Counting the bound states of the well r e^(−r) + 12e^(−3r)

In the continuum in three dimensions, H = −∇² + V(r) (ħ = 1, mass ½), with V(r) = −40(r e^(−r) + 12e^(−3r)). For E = 0, −10 and −70, limit the number N(ℓ) of levels below E with angular momentum ℓ, and the total Σ(2ℓ + 1)N(ℓ).

Limits and their constants are rounded outwards to the digits shown (lower ones down, upper ones up), before being turned into whole counts. The tables' limits and the percentages come from the printed numbers.

In t = ln r, N(ℓ) counts the levels of −d²/dt² − q below −λ², where λ = ℓ + ½ and q = r²(E − V). At E = 0, q = 40r³e^(−r) + 480r²e^(−3r), which peaks at r ≈ 2.9. As q ≤ 54.36 ≤ 7.5², only ℓ ≤ 6 can count (Hardy). Each nodal interval needs its own share of ∫q₊^p dt, where q₊ = max(q, 0) (Bargmann for p = 1, otherwise Glaser–Martin–Grosse–Thirring):
∫q₊ dt = 400/3 ≈ 133.33, times 1/2, gives N ≤ 66.67/λ
∫q₊² dt = 14900/3 ≈ 4966.7, times 3/16, gives N ≤ 931.3/λ³
∫q₊⁴ dt ≈ 9403100, times 945/8192, gives N ≤ 1085000/λ⁷
∫√q₊ dt ≈ 25.581, times 2/π, gives N ≤ 16.29, as V is monotonic (Calogero–Cohn)
Solvable wells in t, with y ∝ r^b, give both limits. Morse's c + A(2y − y²) has ⌈(√A − √(λ² − c))/|b| − ½⌉ levels. Pöschl and Teller's c + Ay/(1 + y)² has ⌈(√(A + b²/4) − 2√(λ² − c))/b − ½⌉ levels. A negative count means none. Interval arithmetic proves:
(a) Aimed at ℓ = 4, y = (r/1.8)^(1/4) allows q ≥ −138.63 + 180(2y − y²), so N ≥ ⌈53.165 − 4√(λ² + 138.63)⌉.
(b) Aimed at ℓ = 0, y = (r/2.7)^(2/3) allows q ≥ −8.06 + 55(2y − y²), so N ≥ ⌈10.624 − 3√(λ² + 8.06)/2⌉.
(c) Aimed at ℓ = 4, y = (r/1.8)^(3/2) allows q ≤ 4.05 + 244y/(1 + y)², so N ≤ ⌈9.926 − 4√(λ² − 4.05)/3⌉ for λ² > 4.05.
(d) Aimed at ℓ = 0, y = (r/1.7)^(3/2) allows q ≤ 292y/(1 + y)², so N ≤ ⌈10.903 − 4λ/3⌉.
The table has the three integral limits that depend on λ, which are to be rounded down, and the lettered ones, which are to be rounded up. Then come the range that all the limits prove, Calogero and Cohn's included, and the true N from a validated node count.
ℓ | p=1 | p=2 | p=4 | (a) | (b) | (c) | (d) | proved | N
0 | 133.4 | 7460 | 139000000 | 6.02 | 6.29 | none | 10.24 | 7–11 | 8
1 | 44.5 | 276 | 63600 | 5.68 | 5.80 | none | 8.91 | 6–9 | 7
2 | 26.7 | 59.7 | 1780 | 5.01 | 4.94 | 7.95 | 7.57 | 6–8 | 6
3 | 19.1 | 21.8 | 169 | 4.03 | 3.86 | 6.11 | 6.24 | 5–7 | 5
4 | 14.9 | 10.3 | 29.1 | 2.74 | 2.64 | 4.56 | 4.91 | 3–5 | 4
5 | 12.2 | 5.60 | 7.13 | 1.18 | 1.33 | 3.11 | 3.57 | 2–4 | 3
6 | 10.3 | 3.40 | 2.22 | −0.64 | −0.02 | 1.69 | 2.24 | 0–2 | 1
The total, 176, is bracketed by 7 + 18 + 30 + 35 + 27 + 22 = 139 and 11 + 27 + 40 + 49 + 45 + 44 + 26 = 242. For ℓ ≤ 6, Bargmann alone allows 916, and all the integrals 427. Numerically, as λ rises from ½, N drops at λ ≈ 1.006, 2.141, 3.129, 4.010, 4.800, 5.507, 6.066 and 6.871. These have Σλ ≈ 33.530 and Σλ³ ≈ 931.14, which are 50% and 99.98% of their Lieb–Thirring limits, 66.67 and 931.3.

At E = −10, q = 10r²(−1 + 4r e^(−r) + 48e^(−3r)), which peaks at r ≈ 0.74 and vanishes at 2.26. As q ≤ 30.81 ≤ 6.5², only ℓ ≤ 5 can count. The integrals are about 58.790, 1307.5, 887900 and 14.786, so N ≤ 29.40/λ, 245.2/λ³, 102500/λ⁷ and 9.42.
(a) Aimed at ℓ = 4, y = r/0.74 allows q ≥ −8.2 + 39(2y − y²), so N ≥ ⌈5.744 − √(λ² + 8.2)⌉.
(b) Aimed at ℓ = 0, y = r/0.95 allows q ≥ −2.33 + 29(2y − y²), so N ≥ ⌈4.885 − √(λ² + 2.33)⌉.
(c) Aimed at ℓ = 4, y = (r/0.74)² allows q ≤ 5.06 + 104y/(1 + y)², so N ≤ ⌈4.624 − √(λ² − 5.06)⌉ for λ² > 5.06.
(d) Aimed at ℓ = 0, y = (r/0.63)² allows q ≤ 0.05 + 156y/(1 + y)², so N ≤ ⌈5.765 − √(λ² − 0.05)⌉.
ℓ | p=1 | p=2 | p=4 | (a) | (b) | (c) | (d) | proved | N
0 | 58.8 | 1970 | 13200000 | 2.83 | 3.27 | none | 5.32 | 4–6 | 4
1 | 19.6 | 72.7 | 6000 | 2.51 | 2.74 | none | 4.29 | 3–5 | 4
2 | 11.8 | 15.7 | 168 | 1.94 | 1.95 | 3.54 | 3.28 | 2–4 | 3
3 | 8.40 | 5.72 | 15.94 | 1.22 | 1.06 | 1.95 | 2.28 | 2 | 2
4 | 6.54 | 2.70 | 2.75 | 0.41 | 0.13 | 0.73 | 1.28 | 1 | 1
5 | 5.35 | 1.48 | 0.68 | −0.46 | −0.83 | −0.39 | 0.27 | 0 | 0
The total, 54, is bracketed by 4 + 9 + 10 + 14 + 9 = 46 and 6 + 15 + 20 + 14 + 9 = 64.

At E = −70, q = 10r²(−7 + 4r e^(−r) + 48e^(−3r)), which peaks at r ≈ 0.40 and vanishes at 0.716. As q ≤ 13.66 ≤ 4.5², only ℓ ≤ 3 can count. The integrals are about 18.684, 176.96, 23157 and 7.4932, so N ≤ 9.342/λ, 33.18/λ³, 2672/λ⁷ and 4.78.
(a) Aimed at ℓ = 2, y = r/0.4 allows q ≥ −8.63 + 22(2y − y²), so N ≥ ⌈4.190 − √(λ² + 8.63)⌉.
(b) Aimed at ℓ = 0, y = (r/0.43)^(3/2) allows q ≥ −0.16 + 13(2y − y²), so N ≥ ⌈1.903 − 2√(λ² + 0.16)/3⌉.
(c) Aimed at ℓ = 2, y = (r/0.37)³ allows q ≤ 2.63 + 48y/(1 + y)², so N ≤ ⌈1.863 − 2√(λ² − 2.63)/3⌉ for λ² > 2.63.
(d) Aimed at ℓ = 0, y = (r/0.3)^(5/2) allows q ≤ 0.12 + 72y/(1 + y)², so N ≤ ⌈2.931 − 4√(λ² − 0.12)/5⌉.
ℓ | p=1 | p=2 | p=4 | (a) | (b) | (c) | (d) | proved | N
0 | 18.7 | 266 | 343000 | 1.21 | 1.47 | none | 2.65 | 2–3 | 2
1 | 6.23 | 9.84 | 157 | 0.89 | 0.86 | none | 1.77 | 1–2 | 2
2 | 3.74 | 2.13 | 4.38 | 0.33 | 0.21 | 0.60 | 0.96 | 1 | 1
3 | 2.67 | 0.78 | 0.42 | −0.38 | −0.45 | −0.20 | 0.15 | 0 | 0
The total, 13, is bracketed by 2 + 3 + 5 = 10 and 3 + 6 + 5 = 14.